Ground-state phase diagram of the Ising model on the stuffed kagome lattice

The infinite stuffed kagome lattice consists of the integer points (x, y), of type A where x and y are both even and B elsewhere, with metric R² = x² + xy + y². Each site has a spin σ = ±1, and H = Σ J σᵢσⱼ, counting each pair once, with couplings labelled by symmetry class.

class | R² | example | pairs per site
1 | 1 | (0,0) to (1,0), A–B | 3/2
1′ | 1 | (1,0) to (0,1), B–B | 3/2
2′ | 3 | (−1,0) to (0,1), B–B | 3/2

Bound the ground-state energy per site, E₀, for all real J₁, J₁′ and J₂′.

With spatial averages C = ⟨σᵢσⱼ⟩, the energy per site is E = (3/2)J₁C₁ + (3/2)J₁′C₁′ + (3/2)J₂′C₂′. An inequality that holds in every state of a small cluster can be averaged over all the cluster's symmetry images. That makes it a linear constraint on these moments in any configuration, periodic or not. Below, a, b, c, … are the values on a cluster's sites, in order, and brackets give the classes of their pairs.

On the triangle a (−1,0), b (0,0), c (0,1) [ab, bc in class 1; ac in 2′], ⟨(a−b+c)²⟩ = 3 − 4C₁ + 2C₂′ ≥ 1, as the sum is odd, so L₁ = 1 − 2C₁ + C₂′ ≥ 0.
On the equilateral triangle a (0,0), b (1,0), c (0,1) [ab, ac in 1; bc in 1′], (b+c−a)² ≥ 1 gives L₂ = 1 − 2C₁ + C₁′ ≥ 0.
On (1,0), (−1,1), (0,1) [ac, bc in 1′; ab in 2′], (a+b−c)² ≥ 1 gives L₃ = 1 − 2C₁′ + C₂′ ≥ 0.
On (1,−1), (−1,0), (0,1) [all pairs in class 2′], (a+b+c)² ≥ 1 gives L₄ = 1 + 3C₂′ ≥ 0.
On (1,0), (0,1), (1,1) [all pairs in class 1′], (a+b+c)² ≥ 1 gives L₅ = 1 + 3C₁′ ≥ 0.
On the sites of L₁, (a+b+c)² ≥ 1 gives L₆ = 1 + 2C₁ + C₂′ ≥ 0.
On the sites of L₂, (a+b+c)² ≥ 1 gives L₇ = 1 + 2C₁ + C₁′ ≥ 0.

These, with the obvious 1 − C₂′ ≥ 0, enclose a polytope with 8 vertices. As E is linear, its least value at a vertex bounds E₀ from below.

vertex | k with Lₖ = 0 | C₁ | C₁′ | C₂′ | E
I | 1, 2, 3 | 1 | 1 | 1 | (3J₁ + 3J₁′ + 3J₂′)/2
II | 1, 2, 4, 5 | 1/3 | −1/3 | −1/3 | (J₁ − J₁′ − J₂′)/2
III | 4, 5, 6, 7 | −1/3 | −1/3 | −1/3 | (−J₁ − J₁′ − J₂′)/2
IV | 3, 6, 7 | −1 | 1 | 1 | (3J₁′ + 3J₂′ − 3J₁)/2
V | 1, 3, 4 | 1/3 | 1/3 | −1/3 | (J₁ + J₁′ − J₂′)/2
VI | 3, 4, 6 | −1/3 | 1/3 | −1/3 | (J₁′ − J₁ − J₂′)/2
VII | 2, 5 | 1/3 | −1/3 | 1 | (J₁ − J₁′ + 3J₂′)/2
VIII | 5, 7 | −1/3 | −1/3 | 1 | (3J₂′ − J₁ − J₁′)/2

Periodic structures realize these:
I: σ = +1 everywhere.
II: σ = +1 only at (1,0), with periods (2,0), (0,2) (4-site cell).
III: σ = −1 only where y ≡ 0 mod 2 (4-site cell).
IV: σ = +1 on type A and σ = −1 on type B.
V: σ = −1 only where y ≡ 0, 3 mod 4 (8-site cell).
VI: σ = −1 only at (0,0), (0,1), (1,1), (1,2), with periods (2,0), (−2,4) (8-site cell).
VII: σ = −1 only at (0,0), (0,1), (3,1), (0,2), (1,2), with periods (2,2), (−2,4) (12-site √3×√3 cell).
VIII: σ = −1 only at (1,0), (0,1), (2,1), (3,1), (1,2), (1,3), with periods (2,2), (−2,4) (12-site √3×√3 cell).

As all 8 are realized, the bound is always exact. A realized vertex is a ground state wherever no adjacent vertex (in brackets) is lower, for example:
II: J₁ + 2J₁′ + 2J₂′ ≥ 0 (I), J₁ ≤ 0 (III), J₁′ ≥ 0 (V), J₂′ ≥ 0 (VII).
III: J₁ ≥ 0 (II), 2J₁′ + 2J₂′ ≥ J₁ (IV), J₁′ ≥ 0 (VI), J₂′ ≥ 0 (VIII).
IV: J₁ ≥ 0 (I), J₁ ≥ 2J₁′ + 2J₂′ (III), J₁ ≥ J₁′ + 2J₂′ (VI), J₁ ≥ 2J₁′ (VIII).
V: J₁ + J₁′ + 2J₂′ ≥ 0 (I), J₁′ ≤ 0 (II), J₁ ≤ 0 (VI).
VI: J₁′ ≤ 0 (III), J₁′ + 2J₂′ ≥ J₁ (IV), J₁ ≥ 0 (V).
VII: J₁ + 2J₁′ ≥ 0 (I), J₂′ ≤ 0 (II), J₁ ≤ 0 (VIII).
VIII: J₂′ ≤ 0 (III), 2J₁′ ≥ J₁ (IV), J₁ ≥ 0 (VII).

The last table starts from the box in which each moment has its own range, and admits the Lₖ by cluster size. It counts the region's vertices and those that a structure realizes. The searches whose results were kept took 0.3 s.

inequalities | vertices | realized | relative volume
none | 8 | 2 | 5.40
up to 3 sites | 8 | 8 | 1.00